A lower bound from overlapping impurity models for an eight-site piece of the triangular lattice in the attractive Hubbard model

The sites, with one orbital each, lie on a triangular grid:

   1       2
 3   4   5   6
   7       8

The 11 nearest-neighbour bonds are 3–4–5–6, 1–3, 1–4, 2–5, 2–6, 3–7, 4–7, 5–8 and 6–8. The Hamiltonian is H = −t Σ hᵢⱼ + U Σ nᵢ↑nᵢ↓, where hᵢⱼ = Σσ (c†ᵢσ cⱼσ + h.c.) hops along a bond. Here t = −1 and U = −2, so energies are in units of |t|.

We bound E₀, the lowest energy of this finite lattice model with eight electrons, by writing H as small impurity models plus free electrons.

Bounds are rounded outwards (lower ones down, upper ones up, after a tiny safety margin that can shift even round values). Gaps and their percentages come from the printed numbers.

The one-electron levels are −2, −1.473, −1.303, −0.463, 0 (twice), 2.303 and 2.935, so eight free electrons close a shell below a gap of 0.463. The best determinant found gives −15.190 and a Lanczos vector of spin 0 over 4900 determinants gives E₀ ≤ −15.534. The difference, 0.344, serves as the correlation energy.

Let P be the spin-summed density matrix of free electrons at a temperature τ. For τ = 0.1, the best of seven tried for single sites, the chemical potential is −0.27 and the occupations, each rounded from its full value, are over 1.99 (×3), 1.75, 0.13 (×2) and under 0.01 (×2). In P, site i is tied to just one other orbital, its bath fᵢ ∝ Σ Pᵢⱼcⱼ over j ≠ i. Since −2n↑n↓ = −(n − 1)² − (n − 1), we take from H, for each site, the two-orbital piece −(nᵢ − 1)² − vΣσ(c†ᵢσfᵢσ + h.c.) + a(nᵢ − 1) + b(Σσ f†ᵢσfᵢσ − 1), with fᵢ normalized. What remains has no interaction, and the lowest energies of all the parts add up to a lower bound, although the fᵢ overlap. A piece's lowest energy is taken over all electron numbers. Below, fᵢ is row i of 100P, rounded and without its smallest entries, for the first of the equivalent sites; v, a and b are tuned; and the slack is the piece's mean in the symmetry-averaged trial state less its bound.

sites | fᵢ ∝ | v | a | b | energy ≥ | slack
1, 2, 7, 8 | 56c₇ − 49c₃ − 46c₄ + 6c₆ + 5c₂ + 5c₈ − 3c₅ | 0.25 | −0.08 | −0.13 | −1.2170 | 0.063
3, 6 | −55c₄ − 49c₁ − 49c₇ + 7c₆ + 6c₂ + 6c₈ | 0.78 | 0.4 | 0.87 | −2.2701 | 0.047
4, 5 | −55c₃ − 46c₁ − 46c₇ − 29c₅ − 3c₂ − 3c₈ | 0.63 | 0.33 | 0.57 | −1.9001 | 0.057

The 8 pieces add up to at least −13.2084. H's one-body matrix less theirs has eigenvalues e = −1.497, −0.759, −0.756, −0.185 (twice), −0.183, −0.182 and 0.248, and the remainder is Σ e(n − 1) over those orbitals. With 8 electrons Σ e(n − 1) is at least −2.896, so E₀ ≥ −2.896 − 13.2084 = −16.1044. The 8 pieces' slacks add up to 0.460, which is 81% of the 0.5704 between this and the upper bound. The pieces take so much hopping that the gap at the Fermi level shrinks from 0.463 to almost nothing in the remainder.

With P unrounded, τ sets how far the baths reach. A piece can also be a bond with its baths (orthogonalized to it and each other), any one-body terms and tuned shares of U. Each bound is found and verified in about 0.09 s for sites and 0.3 s for bonds, and gaps are shares of the correlation energy.

τ | neighbours' share of Σ Pᵢⱼ², i ≠ j | E₀ ≥ from 8 sites | gap | E₀ ≥ from 11 bonds | gap
0.1 | 79% | −16.073 | 157% | −15.667 | 39%
0.2 | 85% | −16.219 | 199% | −15.717 | 53%
0.3 | 88% | −16.252 | 209% | −15.709 | 51%
0.5 | 94% | −16.356 | 239% | −15.700 | 48%
0.7 | 97% | −16.354 | 238% | −15.701 | 49%
1 | 99% | −16.340 | 234% | −15.702 | 49%
2 | 99.9% | −16.350 | 237% | −15.709 | 51%

At τ = 0.1, the 14 connected triples with their baths (up to six orbitals, 7.7 s) give E₀ ≥ −15.566, a gap of 9.3%. Without baths, the bounds and gaps are −18.477 (856%) for sites, −17.623 (607%) for bonds, −16.502 (281%) for triples and −15.928 (115%) for connected sets of four. At best, −15.566 ≤ E₀ ≤ −15.534. At other U, the best of those temperatures give:

U | best determinant | E₀ ≤ | τ | E₀ ≥ from sites | gap | τ | E₀ ≥ from bonds | gap
−0.5 | −11.6211 | −11.6468 | 0.1 | −11.7251 | 305% | 0.1 | −11.6624 | 61%
−1 | −12.784 | −12.882 | 0.1 | −13.073 | 195% | 0.1 | −12.932 | 51%
−4 | −20.560 | −21.500 | 1 | −22.622 | 119% | 1 | −21.792 | 31%
−8 | −34.222 | −35.304 | 1 | −36.521 | 112% | 2 | −35.610 | 28%